Choosing moments to bound the energy of aniline in the Pariser–Parr–Pople model

The molecule is C₆H₇N, with the SMILES Nc1ccccc1. Its seven heavy atoms, numbered in that order, have one π orbital each, and the seven bonds are 1–2–…–7 and 2–7. The Hamiltonian is H = −t Σ hᵢⱼ + Σ εᵢnᵢ + U Σ nᵢ↑nᵢ↓ + Σ Vᵢⱼ(nᵢ − zᵢ)(nⱼ − zⱼ), where hᵢⱼ = Σσ (c†ᵢσ cⱼσ + h.c.) hops along a bond. Here t = 2.4 eV and U = 8 eV. The site energy εᵢ is −8 eV on nitrogen 1, and 0 elsewhere. The core charge zᵢ is 2 on atom 1, and 1 elsewhere. The geometry is idealized as flat, with bonds of 1.4 Å, regular rings and radial bonds from the rings. The last sum has each pair of atoms once. At r Å apart, Vᵢⱼ is the screened form U/(2√(1 + 0.6117r²)) rounded to 0.01 eV, which at the shortest distances gives 2.70 eV at 1.40 Å, 1.87 eV at 2.42 Å and 1.66 eV at 2.80 Å.

E₀ is the lowest energy of this finite lattice model with eight π electrons. Which of 10 families of constraints raise a lower bound on it most cheaply?

Bounds are rounded outwards (lower ones down, upper ones up), and in the table of candidates, shares between 1.5% and 2% are rounded down. Unless stated otherwise, gaps and percentages come from the printed numbers.

The Hückel levels are −8.784, −4.594, −2.400, −2.087, 2.400, 2.583 and 4.882 eV, so eight free electrons close a shell below a gap of 4.487 eV, at a total of −35.73 eV. With the interaction, the best determinant found gives E₀ ≤ −19.9722 eV, and a Lanczos vector of spin 0 over 1225 determinants gives E₀ ≤ −21.1729 eV. Their difference, 1.2007 eV, serves as the correlation energy.

A ground state makes the matrix ⟨A†B⟩ positive semidefinite for A, B in any list of operators, and has ⟨A†(Σnᵢ − 8)⟩ = 0, so the least ⟨H⟩ under these conditions is a lower bound. The first list has 1, cᵢσ, nᵢ, nᵢ↑nᵢ↓, cᵢ↑cᵢ↓, the spins Sᵢ and their adjoints. Averaging over spin rotations and the symmetry (3↔7, 4↔6) leaves 99 unknown moments, and the bound is −27.8600 eV. No state has the optimal moments found. They make atom 2 empty, single and double with probabilities p₀ = 0.000, p₁ = 0.990 and p₂ = 0.010, for which Cauchy–Schwarz limits √(⟨h₁₂⟩² + ⟨h₂₃⟩² + ⟨h₂₇⟩²) to √(8p₁)(√p₀ + √p₂) = 0.28, yet they have √(0.541² + 1.283² + 1.283²) = 1.89.

At atom 2 the equations of motion are
  [c₂↑, H] = −2.4c₁↑ − 2.4c₃↑ − 2.4c₇↑ + 8n₂↓c₂↑ + φc₂↑,
  [n₂↓c₂↑, H] = 8n₂↓c₂↑ + φn₂↓c₂↑ − 2.4(n₂↓c₁↑ − S⁻₂c₁↓ + c†₁↓c₂↑c₂↓) − 2.4(n₂↓c₃↑ − S⁻₂c₃↓ + c†₃↓c₂↑c₂↓) − 2.4(n₂↓c₇↑ − S⁻₂c₇↓ + c†₇↓c₂↑c₂↓),
where φ = 2.7(n₁ − 2) + 2.7(n₃ − 1) + 2.7(n₇ − 1) + 1.87(n₄ − 1) + … is the potential of the other atoms.
They suggest some of these 10 candidates, each taken together with adjoints, spin-rotated images and i ↔ j:
- Hubbard operators: nᵢ↓cᵢ↑ on the 7 atoms
- bond hops: c†ᵢσ cⱼσ′ on the 7 bonds
- spin-dressed electrons: Sᶻᵢcⱼ↑ + S⁻ᵢcⱼ↓ on the 7 bonds
- charge-dressed electrons: nᵢcⱼ↑ on the 7 bonds
- pair-dressed holes: c†ⱼ↓cᵢ↑cᵢ↓ on the 7 bonds
- spin-3/2 operators: S⁺ᵢcⱼ↓ on the 7 bonds
- assisted hops: Σσ (nᵢ,−σ − ½)c†ᵢσ cⱼσ on the 7 bonds
- distant charge dressings: nᵢcₖ↑ on the 8 pairs i, k two bonds apart
- distant hops: c†ᵢσ cₖσ′ on the 8 pairs i, k two bonds apart
- three-site operators: the spin-½ parts of c†cc, one factor per atom, on the 8 connected triples

Each round tries every candidate left. The table gives the share of the remaining gap that it closes, and in brackets the moments that it adds. Of those that close at least 2% and a third of the round's largest share, the best per added moment is kept. A row ends when its family is kept. We stop after six rounds. Figures for sets whose bounds aren't printed use unrounded values.

candidate | round 1 | round 2 | round 3 | round 4 | round 5 | round 6
Hubbard operators | 81% (37)
bond hops | 85% (105) | 44% (97) | 14% (84) | 16% (71) | 0.3% (55) | 1% (50)
spin-dressed electrons | 0% (90) | 21% (114) | 40% (169)
charge-dressed electrons | 51% (90) | 56% (114)
pair-dressed holes | 41% (83) | 5% (111) | 32% (169) | 41% (221) | 39% (282)
spin-3/2 operators | 0% (66) | 0% (58) | 0% (53) | 9% (27) | 1% (27) | 2% (27)
assisted hops | 37% (187) | 1% (170) | 0% (154) | 0% (141) | 1% (125) | 0.3% (112)
distant charge dressings | 1% (105) | 21% (123) | 40% (170) | 50% (231)
distant hops | 0.4% (121) | 1.8% (113) | 0% (95) | 5% (82) | 1% (67) | 1% (67)
three-site operators | 0% (466) | 11% (575) | 43% (781) | 64% (885) | 70% (1003) | 75% (1072)

round | added | moments | largest block | seconds for the kept set | E₀ ≥ | gap/correlation energy
1 | Hubbard operators | 136 | 10 | 0.06 | −22.4305 | 105%
2 | charge-dressed electrons | 250 | 18 | 0.1 | −21.7261 | 46%
3 | spin-dressed electrons | 419 | 26 | 0.4 | −21.5046 | 28%
4 | distant charge dressings | 650 | 34 | 1.1 | −21.3378 | 14%
5 | pair-dressed holes | 932 | 42 | 2.0 | −21.2730 | 8.3%
6 | three-site operators | 2004 | 66 | 17 | −21.1976 | 2.1%

The spin-dressed electrons work together with the Hubbard operators: they raise the bound by under 0.001 eV in round 1, but by 0.269 eV in round 2. Once the Hubbard operators are in, the gain from bond hops falls from 5.709 eV to 0.552 eV. Leaving one family out of the final set multiplies its gap by 2.8 (Hubbard operators), 23 (charge-dressed electrons), 4.3 (spin-dressed electrons), 2.2 (distant charge dressings), 2.0 (pair-dressed holes) and 4.1 (three-site operators).

Here are some uncertified moments of the optima found, beside the symmetry-averaged trial state's. Spin correlations are left out where the energy needn't fix them yet.

moment | round 1 | round 2 | round 6 | trial state
⟨n₁⟩ | 1.871 | 1.874 | 1.879 | 1.881
⟨n₂⟩ | 0.993 | 0.988 | 0.991 | 0.990
⟨n₃⟩ | 1.044 | 1.046 | 1.046 | 1.046
⟨n₄⟩ | 1.012 | 1.010 | 1.006 | 1.006
⟨n₅⟩ | 1.025 | 1.026 | 1.026 | 1.026
⟨n₁↑n₁↓⟩ | 0.871 | 0.876 | 0.881 | 0.882
⟨n₂↑n₂↓⟩ | 0.161 | 0.170 | 0.181 | 0.182
⟨n₃↑n₃↓⟩ | 0.178 | 0.179 | 0.194 | 0.197
⟨n₄↑n₄↓⟩ | 0.165 | 0.159 | 0.173 | 0.176
⟨n₅↑n₅↓⟩ | 0.171 | 0.168 | 0.183 | 0.186
⟨h₁₂⟩ | 0.707 | 0.694 | 0.686 | 0.683
⟨h₂₃⟩ | 1.166 | 1.168 | 1.171 | 1.175
⟨h₃₄⟩ | 1.262 | 1.235 | 1.251 | 1.256
⟨h₄₅⟩ | 1.239 | 1.224 | 1.232 | 1.235
⟨S₁·S₂⟩ | – | – | −0.042 | −0.042
⟨S₂·S₃⟩ | – | – | −0.223 | −0.219
⟨S₃·S₄⟩ | – | – | −0.260 | −0.257
⟨S₄·S₅⟩ | – | – | −0.253 | −0.249

The mean occupations per one-electron orbital, each rounded on its own, are:

level | round 1 | round 2 | round 6 | trial state
−8.784 | 1.983 | 1.979 | 1.982 | 1.982
−4.594 | 1.974 | 1.966 | 1.954 | 1.954
−2.400 | 1.911 | 1.891 | 1.906 | 1.912
−2.087 | 1.875 | 1.878 | 1.911 | 1.917
2.400 | 0.116 | 0.133 | 0.098 | 0.090
2.583 | 0.109 | 0.114 | 0.101 | 0.095
4.882 | 0.033 | 0.039 | 0.048 | 0.049

With the multipliers checked in interval arithmetic, the families kept give −21.1976 ≤ E₀ ≤ −21.1729 eV.